The order of the low levels of LiH₅⁶⁺ (regular octahedron, R = 1.5 bohr)

Two electrons move in the continuum around fixed nuclei: Li and H(1) are the poles of a regular octahedron with every edge R, and H(2), H(3), H(4) and H(5) go round its equator, where R = 1.5. In atomic units Ĥ = h₁ + h₂ + 1/r₁₂, with h = −∇²/2 − 3/r_Li − 1/r_H(1) − 1/r_H(2) − 1/r_H(3) − 1/r_H(4) − 1/r_H(5). Energies omit the nuclear repulsion, 8·1/1.5 + 4·3/1.5 + 2·1/2.1213 + 3/2.1213 ≈ 15.690. The point group is C4v, with Li at (0, 0, 0.80), H(1) at (0, 0, −1.33) and H(2) at (1.06, 0, −0.27) and the others placed by symmetry. Levels are numbered 1¹A₁, 2¹A₁, … in each sector. How much of their order can be proved?

Bounds are rounded outwards (lower ones down, upper ones up). Gaps come from the printed numbers.

The states of h below −1.55 are counted by the eigenvalues above 1 of its Birman–Schwinger kernel. Expanding that in 1710 Sturmians, with a bound on the rest, shows that eigenvalue number 28 is at most 0.971, so there are only 27: 9×a₁ + 6×e + 3×b₁ + 3×b₂. Gaussian orbitals |i⟩ approximate those, and 4×a₁ + e + b₁ + b₂ more allow for correlation. Bounds on their residuals prove h ≥ Σ eᵢ|i⟩⟨i| − 1.55(1 − P), where P projects on all 35. These are the main ones used below, with their radius about the centre of charge, their mean inverse distance from each kind of centre (which shows where they sit) and their e:

orbital | √⟨r²⟩ | ⟨1/r_Li⟩ | ⟨1/r_H(1)⟩ | ⟨1/r_H(2)⟩ | e
1a₁ | 0.922 | 2.91 | 0.50 | 0.70 | −7.710
2a₁ | 1.14 | 0.97 | 0.93 | 0.88 | −5.265
1e | 1.31 | 0.81 | 0.60 | 0.84 | −4.464
3a₁ | 1.59 | 0.73 | 1.25 | 0.67 | −3.583
4a₁ | 1.8 | 0.86 | 0.46 | 0.55 | −3.369
1b₁ | 1.6 | 0.61 | 0.55 | 0.82 | −3.216
2e | 1.7 | 0.77 | 0.58 | 0.62 | −3.091
1b₂ | 1.9 | 0.58 | 0.50 | 0.61 | −2.830
5a₁ | 2.2 | 0.65 | 0.52 | 0.51 | −2.657

Without repulsion a configuration has its bare energy, the sum of its e. A state with an electron outside P is only known to lie above −7.710 − 1.55 = −9.260, a ceiling on every bound from these orbitals. Bazley's projection restores part of the repulsion: by Cauchy–Schwarz, 1/r₁₂ is at least the operator that is (Q r₁₂ Q)⁻¹ on a set Q of configurations and 0 elsewhere, so that replacement lowers every level. Here Q holds all 1225 products, and the true Ĥ in the same space gives upper bounds (57 s). Each gap is relative to the level's distance below the one-electron ion at −7.705.

level | leading configuration (uncertified) | its bare energy | lower | upper | gap
1¹A₁ | (1a₁)² 94% | −7.710 − 7.710 = −15.420 | −13.904 | −13.763 | 2.3%
1³A₁ | 1a₁ 2a₁ 99% | −7.710 − 5.265 = −12.975 | −12.285 | −12.269 | 0.35%
2¹A₁ | 1a₁ 2a₁ 92% | −7.710 − 5.265 = −12.975 | −12.105 | −12.036 | 1.6%
1³E | 1a₁ 1e 98% | −7.710 − 4.464 = −12.174 | −11.479 | −11.450 | 0.77%
1¹E | 1a₁ 1e 96% | −7.710 − 4.464 = −12.174 | −11.417 | −11.367 | 1.4%
2³A₁ | 1a₁ 3a₁ 98% | −7.710 − 3.583 = −11.293 | −10.718 | −10.699 | 0.63%
3¹A₁ | 1a₁ 3a₁ 92% | −7.710 − 3.583 = −11.293 | −10.651 | −10.601 | 1.7%
3³A₁ | 1a₁ 4a₁ 96% | −7.710 − 3.369 = −11.079 | −10.414 | −10.390 | 0.89%
1³B₁ | 1a₁ 1b₁ 99% | −7.710 − 3.216 = −10.926 | −10.350 | −10.323 | 1.0%
1¹B₁ | 1a₁ 1b₁ 98% | −7.710 − 3.216 = −10.926 | −10.345 | −10.315 | 1.1%
4¹A₁ | 1a₁ 4a₁ 90% | −7.710 − 3.369 = −11.079 | −10.342 | −10.295 | 1.8%
2³E | 1a₁ 2e 95% | −7.710 − 3.091 = −10.801 | −10.165 | −10.138 | 1.1%
2¹E | 1a₁ 2e 91% | −7.710 − 3.091 = −10.801 | −10.117 | −10.068 | 2.1%
1³B₂ | 1a₁ 1b₂ 98% | −7.710 − 2.830 = −10.540 | −9.999 | −9.980 | 0.84%
1¹B₂ | 1a₁ 1b₂ 97% | −7.710 − 2.830 = −10.540 | −9.995 | −9.974 | 0.93%
4³A₁ | 1a₁ 5a₁ 95% | −7.710 − 2.657 = −10.367 | −9.857 | −9.840 | 0.80%
5¹A₁ | 1a₁ 5a₁ 87% | −7.710 − 2.657 = −10.367 | −9.819 | −9.782 | 1.8%

The same calculation puts every other level at −9.722 or above, so exactly 7·1 + 2·2 + 6·3 + 2·6 = 41 states lie lower, counting each level's spin and spatial degeneracy. The proved order is 1¹A₁ < 1³A₁ < 2¹A₁ < 1³E < 1¹E < 2³A₁ < 3¹A₁ < 3³A₁ < {1³B₁, 1¹B₁, 4¹A₁} < 2³E < 2¹E < {1³B₂, 1¹B₂} < 4³A₁ < 5¹A₁, with overlapping enclosures in braces.

Separate Temple–Lehmann bounds with correlated Gaussians narrow 1¹A₁ to [−13.77412, −13.77362], 1³A₁ to [−12.27281, −12.27019], 2¹A₁ to [−12.0444, −12.0425] and 1³E to [−11.454194, −11.453467].

Where one configuration makes up at least half of both a triplet and a singlet of the same symmetry, the best of these enclosures test Hund's rule. The means are those of the pure configuration in each spin:

configuration | levels | ⟨r₁₂⟩ | ⟨1/r₁₂⟩ | singlet − triplet | lower level
1a₁ 2a₁ | 1³A₁, 2¹A₁ | 1.58, 1.43 | 0.723, 0.967 | [0.22579, 0.23031] | triplet
1a₁ 1e | 1³E, 1¹E | 1.54, 1.44 | 0.745, 0.866 | [0.036467, 0.087194] | triplet
1a₁ 3a₁ | 2³A₁, 3¹A₁ | 1.97, 1.94 | 0.602, 0.703 | [0.048, 0.117] | triplet
1a₁ 4a₁ | 3³A₁, 4¹A₁ | 1.68, 1.60 | 0.722, 0.873 | [0.048, 0.119] | triplet
1a₁ 1b₁ | 1³B₁, 1¹B₁ | 1.84, 1.83 | 0.612, 0.628 | [−0.022, 0.035] | undecided
1a₁ 2e | 2³E, 2¹E | 1.77, 1.72 | 0.688, 0.786 | [0.021, 0.097] | triplet
1a₁ 1b₂ | 1³B₂, 1¹B₂ | 1.97, 1.97 | 0.577, 0.591 | [−0.015, 0.025] | undecided
1a₁ 5a₁ | 4³A₁, 5¹A₁ | 2.24, 2.23 | 0.541, 0.608 | [0.021, 0.075] | triplet